Is there a gap in a qutrit chain with the move 02 ↔ 11?

Each site of an infinite chain has the states |0⟩, |1⟩, |2⟩, and H = Σhᵢ, where hᵢ acts on 2 consecutive sites as P₁ + (1/2)P₂, with orthogonal projectors on
P₁: 2|02⟩ − |11⟩
P₂: the span of |12⟩, |20⟩, |22⟩
Bound Δ, the infimum of the positive spectrum over all finite defects and domain walls between zero-energy states.

All bounds are rounded outwards (lower ones down, upper ones up). The percentage width comes from the printed bounds, as does the percentage after “at least”, which is rounded down.

The moves conserve the count N(1) + 2N(2). Up to period 3, the repeating patterns on which no term acts are 0, 01 and 001.

Upper bounds. H maps a finite defect in such patterns only to other shapes and positions of it, and any positive level among these is at least Δ. A search of thousands of defects for low levels gave these examples:
- …000 22 000… and …000 112 000… form a closed class, which stays in place. On it 5H = [[9,−2], [−2,6]]. Here the lowest level is 1.
- …000 2 000… and …000 11 000… form a closed class, which stays in place. On it 10H = [[13,−4], [−4,2]]. Here the lowest level is (15 − √185)/20 ≤ 0.06993.
- …000 21 000…, …000 111 000… and …000 102 000… form a closed class, which stays in place. On it 10H = [[8,−4,0], [−4,4,−4], [0,−4,13]]. Here the lowest level is at most 0.0562362, a root of 50x³ − 125x² + 78x − 4.

On 3 sites, h₁+h₂ splits the strings on which it acts into connected classes:
002 011: [[4,−2], [−2,1]]/5, eigenvalues 0, 1
012 (and 5 more with this spectrum): 1/2
020 110 (and 1 more with this spectrum): [[13,−4], [−4,2]]/10, characteristic polynomial 10x² − 15x + 1, eigenvalues (15 − √185)/20, (15 + √185)/20
021 102 111: [[4,0,−2], [0,4,−2], [−2,−2,2]]/5, eigenvalues 0, 4/5, 6/5
022 112: [[13,−4], [−4,7]]/10, eigenvalues 1/2, 3/2
120 (and 3 more with this spectrum): 1

Lower bounds. Let εₘ be the least nonzero level of m consecutive terms with open ends. Terms more than 1 apart commute, so their products are ≥ 0, and ‖h‖ ≤ 1. Squaring the block and adding its translates, as Knabe did, then gives Δ ≥ (mεₘ − 1)/(m − 1), which no length below makes positive. More flexibly, a semidefinite program makes Σᵢⱼhᵢhⱼ/(m − |i − j|) − γΣhᵢ/m + Y⊗1 − 1⊗Y ≥ 0 on the block, where Y acts on the excited states of m − 1 terms, within each class of strings that they connect. Over all translates Y cancels and only distant products are missing, so H² ≥ γH and Δ ≥ γ.
m | largest matrix | εₘ ≥ | in the class of | unknowns in Y | γ | seconds
2 | 3 | 0.0699 | 020 | 4 | fails (≈ −0.54) | 0.02
3 | 5 | 0.0129 | 0202 | 23 | fails (≈ −0.13) | 0.05
4 | 8 | 0.0129 | 00202 | 100 | 0.0442 | 0.8
5 | 13 | 0.0129 | 000202 | 377 | 0.0562361 | 2
6 | 21 | 0.0129 | 0000202 | – | not run | 0.5

What mattered at m = 5. Each version of that inequality is limited by a worst block state (uncertified), whose products at distance 0, 1, … add up to about the best γ, in units of its energy. With Y = 0 it has 1, 18, 41, 24, 16% of its energy on successive terms (averaged over degenerate states), whereas Y forces equal shares.
version | % of its energy in the leading parts of h | products by distance | γ
Y = 0 | P₂: 62, P₁: 38 | 0.688, −0.788, ≈0, ≈0, ≈0 | none
no products beyond distance 1 | P₂: 62, P₁: 38 | 0.692, −0.924 | none
full | P₂: 66, P₁: 34 | 0.6698, −0.6136, ≈0, ≈0, ≈0 | 0.0562361

So 0.0562361 ≤ Δ ≤ 0.0562362, a width of under 0.001% of the upper bound. The level ε₆ ≤ 0.0130, with ≈0, ≈0, ≈0, 12.5, 75.0, 12.5% of its energy on successive terms (averaged over its degenerate states), lies at least 76% below Δ: the ends put it inside the bulk gap.